A one-dimensional cluster A₂B₂ with contact forces

The real line holds two bosons A of mass 1 and two bosons B of mass 3. H = Σpᵢ²/2mᵢ + Σgᵢⱼδ(xᵢ − xⱼ) over six pairs (ħ = 1), where g(AA) = −1, g(AB) = −2 and g(BB) = 0. Is A₂B₂ stable, and where is the bottom E of its spectrum?

Decimal bounds, including those on the margin of stability, are rounded outwards (lower ones down, upper ones up). Percentages come from the printed bounds.

A pair of reduced mass μ has the cusp exp(−κ|x|), with κ = −μg: κ(AA) = 1 × 1/2 = 1/2, κ(AB) = 2 × 3/4 = 3/2 and κ(BB) = 0 × 3/2 = 0. So A₂ is bound at −½ × 1/2 × 1 = −1/4 and AB is bound at −½ × 3/2 × 2 = −3/2.

Hall–Post: the internal kinetic energy is the sum of the pairs' relative ones with weights (mᵢ + mⱼ)/8, and each weight divides that pair's energy. That gives E ≥ −(1/4)/(1/4) − 4 × (3/2)/(1/2) = −13.

Barta: E is at least the least Hψ/ψ of any positive ψ. The product ψ of the six cusps cancels every δ, and decays in each gap at the rate a = Σκ of the pairs spanning it. With vᵢ = −∂ᵢ ln ψ/mᵢ, the four orderings up to reflection have
ordering | a | v | Hψ/ψ = −Σ½mv² | probability
AABB | 7/2, 6, 3 | −7/2, −5/2, 1, 1 | −49/8 − 25/8 − 3/2 − 3/2 = −49/4 | 49/218
ABAB | 7/2, 7/2, 3 | −7/2, 0, 1/2, 1 | −49/8 − 1/8 − 3/2 = −31/4 | 42/109
ABBA | 7/2, 7/2, 7/2 | −7/2, 0, 0, 7/2 | −49/8 − 49/8 = −49/4 | 18/109
BAAB | 3, 7/2, 3 | −1, −1/2, 1/2, 1 | −3/2 − 1/8 − 1/8 − 3/2 = −13/4 | 49/218
The least value, in AABB and ABBA, proves E ≥ −49/4 = −12.2500. The probabilities go as 1/Πa, halved for ABBA and BAAB with no separate mirror image, and averaging gives E ≤ −3703/436 ≤ −8.4931.

The v need not be a gradient. Squaring ∂ᵢ + mᵢvᵢ proves E ≥ −max Σ½mv² whenever the separation speeds of two neighbours, before and after their exchange, add up to at least −2g: 2 for AA, 4 for AB and 0 for BB. The optimum rounds to this, with v reversed and negated in mirror images.
ordering | v | Σ½mv²
AABB | −3.1, −2.1, 0.86, 0.86 | 9.2288
ABAB | −3.3, −0.53, 0.51, 1.47 | 9.23775
ABBA | −3.04, 0, 0, 3.04 | 9.2416
BAAB | −1.73, −0.5, 0.5, 1.73 | 9.2287
In ABAB, for instance, AB has 2.77 + 1.23 = 4 with BAAB, BA has 1.04 + 2.96 = 4 with AABB and AB has 0.96 + 3.04 = 4 with ABBA. Hence E ≥ −9.2416.

For an upper bound, let the rate in a gap depend freely on the two groups that it separates: a = 3.2 for A–AB₂, 3.8 for B–A₂B, 5.6 for A₂–B₂ and 4.2 for AB–AB.
ordering | probability, rounded to sum to 1 | v | Σ½mv² | contacts Σga
AABB | 0.2713 | −3.2, −2.4, 0.6, 19/15 | 10.95 | −3.2 − 11.2 = −14.4
ABAB | 0.3617 | −3.2, −1/3, 0.4, 19/15 | 7.773 | −6.4 − 8.4 − 7.6 = −22.4
ABBA | 0.2147 | −3.2, −1/3, 1/3, 3.2 | 10.57 | −6.4 − 6.4 = −12.8
BAAB | 0.1523 | −19/15, −0.4, 0.4, 19/15 | 4.973 | −7.6 − 4.2 − 7.6 = −19.4
The unrounded entries give E ≤ −8.9023, and sums of 3, 8 and 24 such functions, with identical particles told apart and then symmetrized, give −8.9707, −9.0082 and −9.0166 (1.0 s).

Against E ≤ −9.0166, relative gaps are 44% for Hall–Post, 36% for Barta and 2.4% for the unrounded v, whose bound is −9.2349 (10 ms). Uncertified, the optimum's multipliers (and the trial state) give probability 0.335 (0.362) to ABAB, 0.316 (0.287) to AABB and 0.242 (0.216) to ABBA, the trial state's three likeliest orderings, while ⟨δ⟩ is 1.59 (1.55) for AA, 2.11 (2.06) for AB and 1.56 (1.80) for BB.

The same bound on the fragments gives thresholds of −4 for B + A₂B, at least −3.6114 for A + AB₂, −3 for AB + AB and −1/4 for A₂ + B₂. So A₂B₂ is stable, by at least 5.0166 and at most 5.2349, against B + A₂B.